Combining N-representability conditions on a budget: 6 electrons in 6 orbitals of acrylonitrile with the three bonds at C1 each 16° out of plane

Acrylonitrile (C₃H₃N, SMILES C=CC#N, with its heavy atoms numbered from the left), with the three bonds at C1 each 16° out of plane. Bond lengths in Å: C1–C2 1.33; C3–N 1.15; C1–H5 1.08. We keep 6 electrons in 6 localized RHF/6-31G* orbitals, and freeze the other 22. Filled in the mean field: 1 = σ(C1–H5), 2 = π(C3–N), 3 = π(C1–C2). Empty: 4 = π*(C1–C2), 5 = π*(C3–N), 6 = σ*(C1–H5).

H = Σ h_pq E_pq + ½ Σ (pq|rs)(E_pq E_rs − δ_qr E_ps), where E_pq = a_p†a_q + b_p†b_q, and a and b annihilate up and down electrons. Our bounds are for this finite model, defined by these rounded integrals, with h_pq = h_qp, (pq|rs) = (qp|rs) = (rs|pq) and all others zero. Repulsion integrals under 6 were replaced by their mean field. All energies are in millihartree.
h11 = −2482, h22 = −1805, h33 = −2042, h44 = −1775, h55 = −1409, h66 = −1570, h12 = −5, h13 = 27, h14 = 23, h16 = −134, h23 = −33, h24 = 43, h25 = −107, h34 = −116, h35 = 26, h36 = −11, h45 = 82, h46 = −61, h56 = 1
(11|11) = 698, (11|22) = 178, (11|33) = 369, (11|44) = 398, (11|55) = 187, (11|66) = 643, (22|22) = 527, (22|33) = 218, (22|44) = 220, (22|55) = 526, (22|66) = 175, (33|33) = 448, (33|44) = 462, (33|55) = 238, (33|66) = 365, (44|44) = 502, (44|55) = 240, (44|66) = 394, (55|55) = 556, (55|66) = 184, (66|66) = 645
(13|13) = 18, (14|14) = 24, (16|16) = 156, (24|24) = 8, (25|25) = 150, (34|34) = 137, (35|35) = 12, (36|36) = 13, (45|45) = 7, (46|46) = 18
(11|13) = −9, (11|14) = −15, (11|16) = 7, (11|23) = −8, (11|24) = −23, (11|25) = 27, (11|34) = 104, (11|35) = −25, (11|36) = 18, (11|45) = −9, (22|24) = 37, (22|25) = −33, (22|34) = −36, (22|35) = 39, (33|16) = 68, (33|24) = −26, (33|25) = 43, (33|35) = −33, (33|36) = −9, (33|45) = 11, (44|16) = 85, (44|24) = −29, (44|25) = 43, (44|35) = −36, (44|36) = −8, (44|45) = 12, (55|16) = 6, (55|24) = 34, (55|25) = −20, (55|34) = −43, (55|35) = 40, (66|13) = −10, (66|14) = −13, (66|16) = −13, (66|23) = −8, (66|24) = −23, (66|25) = 26, (66|34) = 100, (66|35) = −26, (66|36) = 14, (66|45) = −9
(13|14) = 20, (13|16) = 15, (13|34) = 8, (13|36) = 10, (13|46) = 13, (14|16) = 8, (14|34) = 6, (14|36) = 12, (14|46) = 17, (16|24) = −8, (16|34) = 37, (16|35) = −10, (16|36) = −8, (16|46) = −6, (23|25) = 20, (23|34) = −17, (24|25) = −9, (24|35) = 8, (25|34) = −10, (25|45) = 18, (34|36) = 6, (34|45) = −24, (36|46) = 14

What is the best lower bound on the energy E of the lowest singlet that we can find, if the conditions that we add to P, Q and G may cost 800 in all? The variational 2-RDM (two-electron reduced density matrix) lower bound, or bootstrap, is a semidefinite program. Its unknowns are the one- and two-body moments (expectation values), and it minimizes ⟨H⟩ under conditions that the true state meets. The moments that it finds, the minimizer, need not be those of any state. They can be taken real, and averaged over spin rotations. We start with the sum rules ⟨N⟩ = 6, ⟨E_pq N⟩ = 6⟨E_pq⟩ and ⟨S²⟩ = 0, and with ⟨O†O⟩ ≥ 0 for every O that removes two electrons (the P condition), adds two (Q) or moves one (G).

For orbital 1, say, α1 = a1†a1, β1 = b1†b1, α1′ = 1 − α1, n1 = E11, m1 = 2 − n1, and z1 and d1 project on zero and double occupation. A configuration lists the number of electrons in each orbital. The upper bound comes from a truncated configuration-interaction (CI) trial state, here multireference CISD (up to two electrons moved from 222000 or 220200), at −8031.743. Its main configurations, with their weights rounded down, are 222000 92.3%, 220200 3.7%, 202020 2.4%, 022002 0.69%, 121101 0.16%, 211110 0.11%. We build several such states with the help of full CI, which is affordable here, and pick one with a small error. Full CI also guides the search, by showing how much is left to gain. Numbers are computed in floating point unless they are called proved. Proved bounds are rounded outwards. Unproved energies and gains can be off by 1 in their last digit, as we round them so that they add up. Working uses the printed numbers, an expectation value given without working uses the unrounded moments, and a 0 may be a small number rounded.

P, Q and G give −8035.464, which leaves a gap of 3.721. We show a few of the moments, rounded, in units of 10⁻⁴. We mostly pick ones that differ a lot from the trial state's, or that a test below depends on.
moment | meaning | trial state | minimizer
d5 | π*(C3–N) doubly occupied | 256 | 284
m1n4 | holes in σ(C1–H5) times electrons in π*(C1–C2) | 48 | 128
m1n6 | holes in σ(C1–H5) times electrons in σ*(C1–H5) | 312 | 374
m3n5 | holes in π(C1–C2) times electrons in π*(C3–N) | 72 | 322
n4n5 | electrons in π*(C1–C2) times electrons in π*(C3–N) | 69 | 306
E54² | a pair from π*(C1–C2) to π*(C3–N) | 50 | 203
E61² | a pair from σ(C1–H5) to σ*(C1–H5) | −1666 | −1815
Against the trial state, the minimizer changes the terms of H that move no electrons by +5.69. Among the others, it saves most on moving a pair from σ(C1–H5) to σ*(C1–H5) (−2.32), then a pair from π(C3–N) to π*(C3–N) (−1.91), then two electrons from σ(C1–H5) and π(C1–C2) to π*(C1–C2) and σ*(C1–H5) (−1.19).
With K = n4 + n5 + n6 electrons excited, ⟨K(K − 1)⟩/⟨K⟩ would be 1 for double excitations alone. It is 1.06 in the trial state and 1.50 in the minimizer, whose excitations come in larger bunches.

Erdahl's T1 condition is ⟨O†O + OO†⟩ ≥ 0 for any sum O of products of three annihilators. The three-body terms cancel. T2 is like T1, but for products of a creator followed by two annihilators. The negative eigenvalues of the whole T1 matrix, over spin orbitals, add up to −964 in those units, with most weight on products of the orbitals 235 (13%), 146 (11%), 345 (10%) and 234 (7%). Those of T2 add up to −4601, led by 4†25 (5%), 2†34 (4%), 4†34 (4%) and 3†34 (4%).

To find the numbered tests, we scan thousands of simple inequalities at the minimizer, and pick a few that it breaks, favouring short ones with a large estimated gain.

(1) X = α4 + α6 − α1′ takes integer values, so X(X − 1) ≥ 0.
⟨½X(X − 1)⟩ = ⟨α1′ − α1′α4 − α1′α6 + α4α6⟩ = 102 − 30 − 96 + 17 = −7, which is impossible. The trial state gives 0.1.

(2) This tests the amplitude for moving a pair from π*(C1–C2) to π*(C3–N) with the T2 operators u = b2†a2a3, v = b4†a2a5 and w = b5†a2a4, writing (u,v) for ⟨u†v + vu†⟩.
(u,u) = ⟨α2β2′α3 + α2′β2α3′⟩ = ⟨β2′ − α2′β2′ + α2′α3′ − β2′α3′⟩ = 297 − 288 + 67 − 73 = 3
(v,v) = ⟨α2β4′α5 + α2′β4α5′⟩ = ⟨α5 + α2′β4 − α2′α5 − β4α5⟩ = 293 + 72 − 285 − 80 = 0
(w,w) = ⟨α2α4β5′ + α2′α4′β5⟩ = ⟨α4 − α2′α4 + α2′β5 − α4β5⟩ = 438 − 77 + 286 − 80 = 567
(u,v) = ⟨−a5†b2†b4a3⟩ = −2
(u,w) = ⟨−a3†b5†b2a4⟩ = 100
(v,w) = ⟨−a5†b5†b4a4⟩ = −101
For O = 4u − 4v − w, (O,O) = 16(3) + 16(0) + 567 − 32(−2) − 8(100) + 8(−101) = −929, which is impossible. The trial state gives 229.

(3) X = β4 + β6 − α1′ takes integer values, so X(X − 1) ≥ 0.
⟨½X(X − 1)⟩ = ⟨α1′ − α1′β4 − α1′β6 + β4β6⟩ = 102 − 34 − 91 + 17 = −6, which is impossible. The trial state gives 2.4.

(4) This tests the amplitude for moving two electrons from π(C3–N) and π*(C1–C2) to π(C1–C2) and π*(C3–N) with the T2 operators u = b5†a4a5, v = b6†a4a6 and w = b2†a3a5.
(u,u) = ⟨α4α5β5′ + α4′α5′β5⟩ = ⟨β5 + α4α5 − α4β5 − α5β5⟩ = 293 + 73 − 80 − 284 = 2
(v,v) = ⟨α4α6β6′ + α4′α6′β6⟩ = ⟨β6 + α4α6 − α4β6 − α6β6⟩ = 100 + 17 − 29 − 87 = 1
(w,w) = ⟨β2′α3α5 + β2α3′α5′⟩ = ⟨α3′ − β2′α3′ + β2′α5 − α3′α5⟩ = 432 − 73 + 286 − 82 = 563
(u,v) = ⟨−a5†b6†b5a6⟩ = −1
(u,w) = ⟨−a3†b5†b2a4⟩ = 100
(v,w) = 0
For O = 8u + 2v − w, (O,O) = 64(2) + 4(1) + 563 + 32(−1) − 16(100) − 4(0) = −937, which is impossible. The trial state gives 197. Mixing in 937/1134 ≈ 83% of the trial state would repair it, so alone it can close at most that much of the gap.

T2′ extends T2 by letting each of its two squares add its own single annihilators, on any of the same orbitals, to O. Braces limit O to some orbitals. Three sets in braces give the orbitals for each of O's three factors. Doublet or quartet limits O to that spin. We can ask that a few orbitals have a positive reduced density matrix, with only the electron numbers and spins that the other orbitals can complete. Its higher moments are new unknowns, shared with any other condition on those orbitals.
A condition's cost is its number of Lagrange multipliers: one for an equation or inequality, and r(r + 1)/2 for each spin block with r rows, which makes 2034 for P, Q and G. Its least eigenvalue is that of its matrix at the current minimizer, in the moments' units, with a row for each distinct product of operators. Its gain is the rise in the bound when we add it and solve again. A density matrix has a row for each allowed state. Higher moments are chosen to make the least eigenvalue as large as possible, even where kept conditions share them.
These are the candidates, each tried on its own. Some come from the tests. The others are of types drawn at random, with any orbitals picked from many choices for a large estimated gain, at this minimizer or at the one with another candidate added.
condition | cost | least eigenvalue | gain
(a) (4) alone | 1 | – | 0.307
(b) (1) for every choice of orbitals | 20 | – | 0.033
(c) T2′ on {4,5} | 81 | −1.9 | 0.003
(d) density matrix of {2,4,5} | 105 | −2.3 | 0.444
(e) quartet T2 on {2,4,5}†{2,6}{3,4,5} | 171 | −32 | 0.474
(f) quartet T1 | 210 | −12 | 0.139
(g) T2 on {3,4,5}†{2,4}{2,5} | 276 | −45 | 0.407
(h) T2 on {1,6}†{1,3,4}{1,3,6} | 484 | −24 | 0.534

Do the gains add? We try some pairs.
conditions | cost | sum of their gains | gain together
(a) and (f) | 211 | 0.446 | 0.455
(a) and (g) | 277 | 0.714 | 0.511
(a) and (h) | 485 | 0.841 | 0.802
(b) and (e) | 191 | 0.507 | 0.474
(b) and (h) | 504 | 0.567 | 0.554
(c) and (f) | 291 | 0.142 | 0.139
(c) and (h) | 565 | 0.537 | 0.564
(d) and (e) | 276 | 0.918 | 0.593
(d) and (g) | 381 | 0.851 | 0.595
(e) and (f) | 381 | 0.613 | 0.621
(e) and (g) | 447 | 0.881 | 0.506
(g) and (h) | 760 | 0.941 | 0.992
Of these pairs, (e) and (g) overlap most, by 0.375. (g) and (h) help each other most, by 0.051.

These are all the combinations that fit the budget and leave no room for another candidate.
conditions | cost | sum of their gains | gain together
(a), (b), (c), (d), (e) and (f) | 588 | 1.400 | 0.795
(a), (b), (c), (d), (e) and (g) | 654 | 1.668 | 0.644
(a), (b), (c), (d), (f) and (g) | 693 | 1.333 | 0.775
(a), (b), (c), (d) and (h) | 691 | 1.321 | 1.083
(a), (b), (c), (e), (f) and (g) | 759 | 1.363 | 0.748
(a), (b), (c), (e) and (h) | 757 | 1.351 | 1.064
(a), (b), (c), (f) and (h) | 796 | 1.016 | 1.005
(a), (b), (d), (e), (f) and (g) | 783 | 1.804 | 0.813
(a), (b), (d), (e) and (h) | 781 | 1.792 | 1.149
(a), (b), (g) and (h) | 781 | 1.281 | 1.069
(a), (d), (f) and (h) | 800 | 1.424 | 1.269
We keep (a), (d), (f) and (h). Adding up the separate gains would have chosen (a), (b), (d), (e), (f) and (g), and lost 0.456.

The gap is now 2.452. What is still wrong with the minimizer?
moment | meaning | trial state | minimizer
z2 | π(C3–N) empty | 265 | 287
m1m2 | holes in σ(C1–H5) times holes in π(C3–N) | 1 | 147
m1n5 | holes in σ(C1–H5) times electrons in π*(C3–N) | 1 | 149
E52² | a pair from π(C3–N) to π*(C3–N) | −3120 | −3239
E32E54 | electrons from π(C3–N) to π(C1–C2) and from π*(C1–C2) to π*(C3–N) | −155 | −202
Against the trial state, the minimizer changes the terms of H that move no electrons by +4.97. Among the others, it saves most on moving a pair from π(C3–N) to π*(C3–N) (−1.79), then a pair from σ(C1–H5) to σ*(C1–H5) (−1.37), then two electrons from σ(C1–H5) and π(C1–C2) to π*(C1–C2) and σ*(C1–H5) (−0.93).
⟨K(K − 1)⟩/⟨K⟩ is 1.38, against 1.06 in the trial state.

The negative eigenvalues of T1 add up to −389, led by 245 (9%), 235 (8%), 234 (8%) and 136 (8%). Those of T2 add up to −2330, led by 4†34 (4%), 4†16 (4%), 3†16 (4%) and 3†34 (4%).

(5) This tests the amplitude for moving two electrons from π(C3–N) and π*(C1–C2) to π(C1–C2) and π*(C3–N) with the T2 operators u = b2†a2b4, v = b2†a3b5 and w = b2†b3a5.
(u,u) = ⟨α2β2′β4 + α2′β2β4′⟩ = ⟨α2′ − α2′β2′ − α2′β4 + β2′β4⟩ = 295 − 287 − 34 + 38 = 12
(v,v) = ⟨β2′α3β5 + β2α3′β5′⟩ = ⟨α3′ − β2′α3′ + β2′β5 − α3′β5⟩ = 430 − 30 + 283 − 31 = 652
(w,w) = ⟨β2′β3α5 + β2β3′α5′⟩ = ⟨β3′ − β2′β3′ + β2′α5 − β3′α5⟩ = 430 − 26 + 283 − 31 = 656
(u,v) = ⟨a3†b5†b4a2⟩ = −87
(u,w) = ⟨−a5†b3†b4a2⟩ = 73
(v,w) = ⟨−a3†b5†b3a5⟩ = −5
For O = 9u + v − w, (O,O) = 81(12) + 652 + 656 + 18(−87) − 18(73) − 2(−5) = −590, which is impossible. The trial state gives 364.

Leaving out each addition in turn would lose 0.088, 0.264, 0.187 and 0.561. For comparison, P, Q and G would leave 1.215 with all of T1 at a cost of 2695, or 0.859 with all of T2′ at a cost of 30201.

For the conditions that we kept, the Lagrange multipliers write H as a constant plus terms with nonnegative expectation values (a sum-of-squares certificate, too long to print). Rounding them and the trial state, checking in exact arithmetic and rounding the result outwards proves −8034.196 ≤ E ≤ −8031.742.
Evaluating the certificate in the trial state shows where the remaining gap is, rounded so as to add up: 0.315 in P, 0.270 in Q, 1.347 in G, 0.068 in (4), 0.161 in the density matrix of {2,4,5}, 0.065 in quartet T1 and 0.226 in T2 on {1,6}†{1,3,4}{1,3,6}. Full CI gives −8032.574, so 0.831 of the gap is the trial state's own error.